Weighted clusters for the spin-1 bilinear-biquadratic model on the square-kagome lattice with centred squares, J = (1, 1, 1), b = 1.5

Spins 1 sit on the infinite square-kagome lattice with centred squares. Its 2D cell has seven sites (A1 to A4, B1, B2, C), and B1(0,−1) is B1 shifted by (0,−1) cells. Each cell's 16 bonds form three symmetry classes:
class 1, J₁ = 1: A1–B1, A1–B2, A2–B1(0,−1), A2–B2(1,0), A3–B1(0,−1), A3–B2, A4–B1, A4–B2(1,0) (making a connected net)
class 2, J₂ = 1: A1–A3, A1–A4, A2–A3, A2–A4 (making squares)
class 3, J₃ = 1: A1–C, A2–C, A3–C, A4–C (spokes, making four-arm stars)
H = Σ J [Sᵢ·Sⱼ + b (Sᵢ·Sⱼ)²] counts each bond once, with b = 1.5 and ħ = 1. Bound the ground-state energy per site, e.

Bounds are rounded outwards (lower ones down, upper ones up). Gaps and percentages come from the printed numbers.

Let c₁, c₂, c₃ be the means of ⟨S·S⟩ over each class and q₁, q₂, q₃ those of ⟨(S·S)²⟩ over each class. Then e = (8/7)c₁ + (4/7)c₂ + (4/7)c₃ + (12/7)q₁ + (6/7)q₂ + (6/7)q₃. One bond has S·S = −2, −1, 1 at total spin 0, 1, 2, with levels 4, 0.5, 2.5. Term by term, e ≥ (16/7) × 0.5 > 1.1428.

Any state bounds e from above. These repeat a unit along the given cell vectors, perhaps with commuting or disjoint gates on top, so that interval arithmetic can evaluate them on the infinite lattice.
optimized unit | repeated by | e ≤
seven unentangled spins | (1,0) (0,1) | 3.4286
one 7-site cluster | (1,0) (0,1) | 2.9128
two 7-site clusters joined by four 3-site gates | (1,1) (1,−1) | 2.8427

For Anderson's cluster bound, spread one cell's total couplings, 8 for c₁, 4 for c₂, 4 for c₃, 12 for q₁, 6 for q₂ and 6 for q₃, over the matching terms in a cluster, to make an operator W. Averaged over its symmetry copies, ⟨W⟩ = 7e in the ground state, so e ≥ λ/7 for its lowest eigenvalue λ. The weights can be tuned, and other terms added with weights that cancel over equivalent places, since neither changes that average. These are five of 29 clusters tried with tuned weights, each the best trade-off of bound and simplicity in its size range, except IV, picked as a weaker contrast:
I, a class-1 bond with three of its six neighbours: A1, B1, A4, C, B2
II, A1 with its five neighbours: A1, C, A3, A4, B1, B2
III, a triangle with its five neighbours: A1, A4, C, B1, A2, A3, B2, B2(1,0)
IV, a triangle with three of its five neighbours and two further sites: A1, A4, C, B1, A2, A3, A2(0,1), A3(0,1)
V, C with its four neighbours and four further sites: C, A1, A2, A3, A4, B1, B2, B1(0,−1), B2(1,0)

The table has certified lower bounds on e, with the number of free weights in brackets. The gap is from a row's best bound to the best trial state's energy, relative to 1.7287, that state's depth below the infinite-temperature energy 32/7.
cluster | sites | bonds by class | equal weights | tuned weights | added pair terms | added four-site terms | gap | seconds
I | 5 | 3+1+2 | 2.2101 | 2.2857 (6) | 2.2857 (8) | 2.2857 (10) | 32% | 0.1
II | 6 | 4+2+3 | 2.3992 | 2.6142 (4) | none free | 2.6144 (5) | 13% | 0.2
III | 8 | 6+4+4 | 2.5556 | 2.6532 (10) | 2.6797 (16) | 2.6930 (70) | 8.7% | 7
IV | 8 | 4+5+4 | 2.3870 | 2.5149 (10) | none free | 2.5396 (18) | 18% | 2
V | 9 | 8+4+4 | 2.6985 | none free | none free | not run | 8.3% | 0.2
The 6 sites of II beat the 8 of IV by 0.0748.

Number the sites of V from 1 to 9. Equal weights put 1 for c₁ on 2–6, 2–7, 3–8, 3–9, 4–7, 4–8, 5–6, 5–9; 1 for c₂ on 2–4, 2–5, 3–4, 3–5; 1 for c₃ on 1–2, 1–3, 1–4, 1–5; 1.5 for q₁ on 2–6, 2–7, 3–8, 3–9, 4–7, 4–8, 5–6, 5–9; 1.5 for q₂ on 2–4, 2–5, 3–4, 3–5; 1.5 for q₃ on 1–2, 1–3, 1–4, 1–5. For total Sᶻ = 0, 1, 2, 3, 4, W's lowest levels are 18.8897, 18.8897, 19.3487, 19.3487, 21.1677, and no other sector goes below the least of them. Interval Cholesky factorization proves W ≥ 18.8896, so e ≥ 2.6985.

So 2.6985 ≤ e ≤ 2.8427, which is 0.5859 to 0.7301 below the unentangled state's 3.4286.
uncertified mean | optimum of cluster V | best trial state | difference × coefficient in e
c₁ | −0.3994 | −0.2985 | 0.1153
c₂ | −0.5335 | −0.5412 | −0.0044
c₃ | −0.2874 | −0.3809 | −0.0534
q₁ | 1.0369 | 1.0889 | 0.0891
q₂ | 1.0738 | 1.0748 | 0.0009
q₃ | 1.0805 | 1.0765 | −0.0034
The last column adds up to 0.1441, which differs from cluster V's gap of 0.1442 owing to rounding.

Retuning cluster III, without added terms, at other values of b gives these bounds, beside some of its uncertified means:
b | e ≥ | q₁ | q₂ | q₃
0 | −1.7583 | 2.29 | 1.03 | 2.08
0.5 | 0.0167 | 1.35 | 1.20 | 1.35
1 | 1.4198 | 1.13 | 1.16 | 1.20
2 | 3.8444 | 1.02 | 1.05 | 1.05
2.5 | 5.0187 | 1.01 | 1.03 | 1.04
3.5 | 7.3446 | 1.01 | 1.02 | 1.03
Used as a trial state at another b, the original ground state has energy e + ((8/7)q₁ + (4/7)q₂ + (4/7)q₃)(b − 1.5), which can't be below that row's bound. Since e ≤ 2.8427, b = 0.5 gives (8/7)q₁ + (4/7)q₂ + (4/7)q₃ ≤ (0.0167 − 2.8427)/(−1) ≤ 2.826.